The Hartree–Fock weight in nitrosobenzene, from energy moments

Nitrosobenzene, C₆H₅NO, has the SMILES O=Nc1ccccc1, whose order numbers its heavy atoms. It is held planar, with these (y, z) in Å: O1 (0.37, 3.23), N2 (−0.58, 2.47), C3 (−0.24, 1.07), C4 (1.08, 0.59), C5 (1.29, −0.79), C6 (0.21, −1.67), C7 (−1.10, −1.19), C8 (−1.33, 0.19). Hydrogens lie on the outer bisectors, with C–H = 1.09 Å. Ĥ is the Coulomb Hamiltonian of 8 π electrons (48 more are frozen) in 8 orbitals: π₁² π₂² π₃² π₄² of Hartree–Fock (RHF) in cc-pVDZ, and the 4 virtual π combinations closest to the STO-3G space. Its rounded integrals define a finite-basis problem, not the continuum one. Energies are in mEh, with totals counted from E(RHF) = −359.373 Eh. The Fock levels are π₁ −597 (41% on O1), π₂ −511, π₃ −358 (28% on C5), π₄ −355 (33% on C7), π₅ 121 (33% on N2), π₆ 219 (26% each on C5 and C8), π₇ 264 (25% on C6) and π₈ 451. Percentages are uncertified weights of orbitals on atoms and, below, of vectors in excitations i → a of the RHF determinant (only the largest are listed).

ψ is the lowest of 1764 ¹A′ states (in Cs), with energy E₀. Bound w = |⟨Φ|ψ⟩|², for the RHF determinant Φ, from its Lanczos coefficients a_k (diagonal) and b_k, which encode its energy moments, and a sharp floor under the second level. Bounds are rounded outwards. Widths are taken from the printed bounds; other table entries, intermediate steps and diagnostics use unrounded values.

As exceptions, (V/D)², the share of the variance and the share of the slack come from the printed numbers.

The second ¹A′ level (20% π₄ → π₅), rounded down, is β = 122. A verified Cholesky factorization of Ĥ − β plus a rank-one term proves that only ψ lies below it (this step needs the whole matrix, and is not timed below). So w is Φ's whole weight below 122. These are the heaviest excitations in ψ, each with the norm V and mean energy D of its part of ĤΦ, and the first-order weight (V/D)² (all uncertified):
excitation | coupling V | energy D | (V/D)² | weight in ψ
π₁² → π₅² | 103 | 897 | 0.013 | 0.013
π₁² → π₅ π₇ | 80 | 1229 | 0.0042 | 0.0083
π₄² → π₆² | 65 | 715 | 0.0083 | 0.0069
π₃ π₄ → π₆ π₇ | 71 | 844 | 0.0071 | 0.0067
π₃ π₄ → π₅ π₆ | 58 | 713 | 0.0066 | 0.0063

Their V² make up 35% of the variance, b₁² = 290.18². With a₁ = 0, Cantelli's inequality gives w ≥ 122²/(122² + 290.18²) ≈ 0.150. Next, a₂ = 835.51, so the Ritz values are 417.755 ∓ √(417.755² + 290.18²) = −90.89 and 926.40. As E₀ is below the first, averaging (Ĥ − 926.40)² in Φ gives w ≤ (290.18² + 926.40²)/1017.29² ≈ 0.911 (Gauss). For the other side, the pivots of the Lanczos matrix minus β start from d₁ = −122, with d₂ = 835.51 − 122 + 290.18²/122 = 1403.7. Closing the chain with a* = β + b₂²/d₂ = 122 + 436.12²/1403.7 = 257.5 makes β an eigenvalue, with the levels −157.5, 122 and 1128.5 (Gauss–Radau) and the lowest eigenvector (1, −0.5427, 0.5704). No spectrum with these moments has less weight below β (Chebyshev–Markov–Stieltjes), so w ≥ 1/(1 + 0.5427² + 0.5704²) ≈ 0.617.

Repeating this for 9 steps (39 ms to find a_k and b_k), the lowest levels also enclose E₀ (Lehmann, Ritz). The last column uses the uncertified w = 0.8577:
k | a_k | b_k | d_k | a* | E₀ ≥ | E₀ ≤ | w ≥ | w ≤ | width/(1 − w)
1 | 0 | 290 | −122 | −568 | −690.2 | 0 | 0.150 | 1 | 6.0
2 | 836 | 436 | 1404 | 258 | −157.5 | −90.8 | 0.617 | 0.911 | 2.1
3 | 1383 | 671 | 1126 | 522 | −117.9 | −103.7 | 0.788 | 0.879 | 0.64
4 | 1621 | 819 | 1099 | 732 | −111.0 | −106.8 | 0.833 | 0.866 | 0.23
5 | 2057 | 930 | 1325 | 775 | −109.1 | −107.7 | 0.849 | 0.861 | 0.084
6 | 2095 | 841 | 1320 | 658 | −108.38 | −108.05 | 0.8552 | 0.8589 | 0.026
7 | 1763 | 904 | 1105 | 862 | −108.24 | −108.12 | 0.8568 | 0.8582 | 0.0098
8 | 1930 | 1011 | 1068 | 1078 | −108.200 | −108.158 | 0.85728 | 0.85787 | 0.0041
9 | 2364 | 1042 | 1286 | 966 | −108.185 | −108.169 | 0.85749 | 0.85773 | 0.0017

At k = 3, 77% of the slack is in the lower bound, whose spectrum puts 0.12 at 122. The true second level has 8.1×10⁻⁷, and the heaviest excited levels have 0.021 at 417 (9.3% π₃ π₄ → π₅²), 0.0080 at 455 (35% π₂ → π₇) and 0.0078 at 764 (11% π₁² → π₅²), uncertified. Lowering β to 7 or −62 would leave w ≥ 0.625 or 0.227. Knowing E₀ = −108.17 would give Eckart's w ≥ 122/230.17 ≈ 0.530, and Gordon's w ≤ 1/(1 + (108.17/290.18)²) ≈ 0.878, and then [0.814, 0.863] at k = 2, [0.847, 0.860] at k = 3 and [0.8548, 0.8582] at k = 4.

Varying N2–C3 (moving its two sides rigidly), with new orbitals each time:
N2–C3 | b₁ | a₂ | b₂ | β | w ≥ (Cantelli) | w at k = 2 | w later | heaviest excitation
1.30 Å | 287 | 854 | 447 | 113 | 0.134 | [0.599, 0.916] | [0.8545, 0.8571] at k = 7 | 1.0% π₃ π₄ → π₅ π₆
1.44 Å | 290 | 836 | 436 | 122 | 0.150 | [0.617, 0.911] | [0.8552, 0.8589] at k = 6 | 1.3% π₁² → π₅²
1.60 Å | 293 | 824 | 430 | 128 | 0.160 | [0.628, 0.908] | [0.8561, 0.8585] at k = 6 | 2.1% π₁² → π₅²
1.70 Å | 293 | 820 | 427 | 129 | 0.162 | [0.629, 0.907] | [0.8562, 0.8582] at k = 6 | 2.7% π₁² → π₅²